Sum-rule bounds on the Van Vleck susceptibility of H₂CGe

H₂CGe is planar (yz), with C–Ge in that order along the twofold axis z. It has C–H = 1.10 Å, C–Ge = 1.80 Å and ∠HCGe = 123°. Ĥ is the Coulomb Hamiltonian of 8 electrons (32 more are frozen) in 8 orbitals: 10a₁² 4b₂² 11a₁² 4b₁² of Hartree–Fock (RHF) in aug-cc-pVDZ, and the 4 virtual combinations spanning their coupled response to a magnetic field along x. Its rounded integrals define a finite-basis problem, not the continuum one. Energies are in Eh, with totals counted from E(RHF) = −2114.300 Eh. The Fock levels are 10a₁ −0.612 (51% on Ge), 4b₂ −0.562 (52% on C), 11a₁ −0.377 (72% on Ge), 4b₁ −0.302 (57% on C), v₁ 0.030 (97% on Ge), v₂ 0.403, v₃ 0.522 and v₄ 0.621. Percentages are uncertified weights of orbitals on sets of like atoms and, below, of vectors in excitations i → a of the RHF determinant (only the largest are listed).

ψ is the lowest of 480 ¹A₁ states (in C₂v). An excited state n, at ω above it, has strength s = |⟨n|L_x|ψ⟩|², with the electrons' angular momentum taken about the centre of nuclear charge. Bound ξ_xx = ½Σs/ω in atomic units, from the sums m_k = Σsωᵏ, which are expectation values in ψ, and a sharp floor under ω. Bounds are rounded outwards. Widths are taken from the printed bounds; other table entries, intermediate steps and diagnostics use unrounded values.

L_x takes ψ into 444 excited ¹B₂ states, as 68% 4b₂ → v₂, 11% 11a₁ → v₁ and 9.6% 4b₁ → v₃. The lowest (98% 11a₁ → v₁) has ω ≥ Δ = 0.172. Both ψ and Δ come from an untimed diagonalization, and are then verified. The sums are m₀ = 18.4227, m₁ = 12.3213, m₂ = 9.04794 and m₃ = 6.98676. Putting every ω at Δ gives Unsöld's ξ_xx ≤ ½m₀/Δ = 9.2113/0.172 ≈ 53.6. The mean is a₁ = m₁/m₀ = 0.66881, so by convexity ξ_xx ≥ 9.2113/0.66881 ≈ 13.7. With the variance b₁² = m₂/m₀ − a₁² ≈ 0.04382, the worst case is a 2×2 matrix with elements a₁, b₁ and a* that has one level at Δ. That needs a* = 0.172 + 0.04382/(0.66881 − 0.172) ≈ 0.2602, so ξ_xx ≤ 9.2113/(0.66881 − 0.04382/0.2602) ≈ 18.5. From m₃ the true element is a₂ ≈ 0.4898, and 9.2113/(0.66881 − 0.04382/0.4898) ≈ 15.8 is a lower bound again. In general the sums through m_2k fix k Lanczos steps, and ξ_xx = ½m₀/(a₁ − b₁²/(a₂ − b₂²/…)). As the derivatives of 1/ω alternate in sign, this is too low when cut off after a_k (Gauss), and too high when closed by the a* that puts a pole at Δ (Radau):
k | a_k | b_k | a* | ξ_xx ≥ | ≤ | width/middle
1 | 0.6688 | 0.2093 | 0.2602 | 13.7 | 18.5 | 30%
2 | 0.4898 | 0.4438 | 1.030 | 15.8 | 17.7 | 11%
3 | 1.278 | 0.4950 | 1.158 | 17.11 | 17.54 | 2.5%
4 | 1.397 | 0.5529 | 1.451 | 17.445 | 17.525 | 0.46%
5 | 1.827 | 0.5445 | 0.9600 | 17.505 | 17.521 | 0.091%
6 | 1.786 | 0.9999 | 1.383 | 17.5127 | 17.5187 | 0.034%
7 | 2.093 | 0.9107 | 1.340 | 17.5157 | 17.5181 | 0.014%

The 7 steps take 1 ms. At k = 2, Gauss puts the rounded strengths 5.59 at 0.352 and 12.83 at 0.807, and Radau 2.26 at 0.172, 15.63 at 0.720 and 0.53 at 1.297. The uncertified spectrum's main lines are 2.14 at 0.172 (98% 11a₁ → v₁), 8.91 at 0.669 (69% 4b₂ → v₂) and 5.28 at 0.771 (73% 11a₁ → v₄). Radau's pole at Δ gives 37% of its bound, and the real level 35% of ξ_xx. The upper side has 7.3% of the unrounded slack.

For comparison, coupled Hartree–Fock with all electrons and all of aug-cc-pVDZ gives ξ_xx = 21.5 (uncertified).

Changing C–Ge from 1.80 Å, with new orbitals:
C–Ge | Δ | m₀ | a₁ | b₁ | ξ_xx at k = 1 | at k = 7
1.60 Å | 0.176 | 15.47 | 0.6724 | 0.227 | [11.5, 15.9] | [15.0483, 15.0497]
2.10 Å | 0.165 | 23.19 | 0.6714 | 0.180 | [17.2, 21.9] | [21.0583, 21.0618]

So ξ_xx rises at each step from 1.60 Å to 2.10 Å.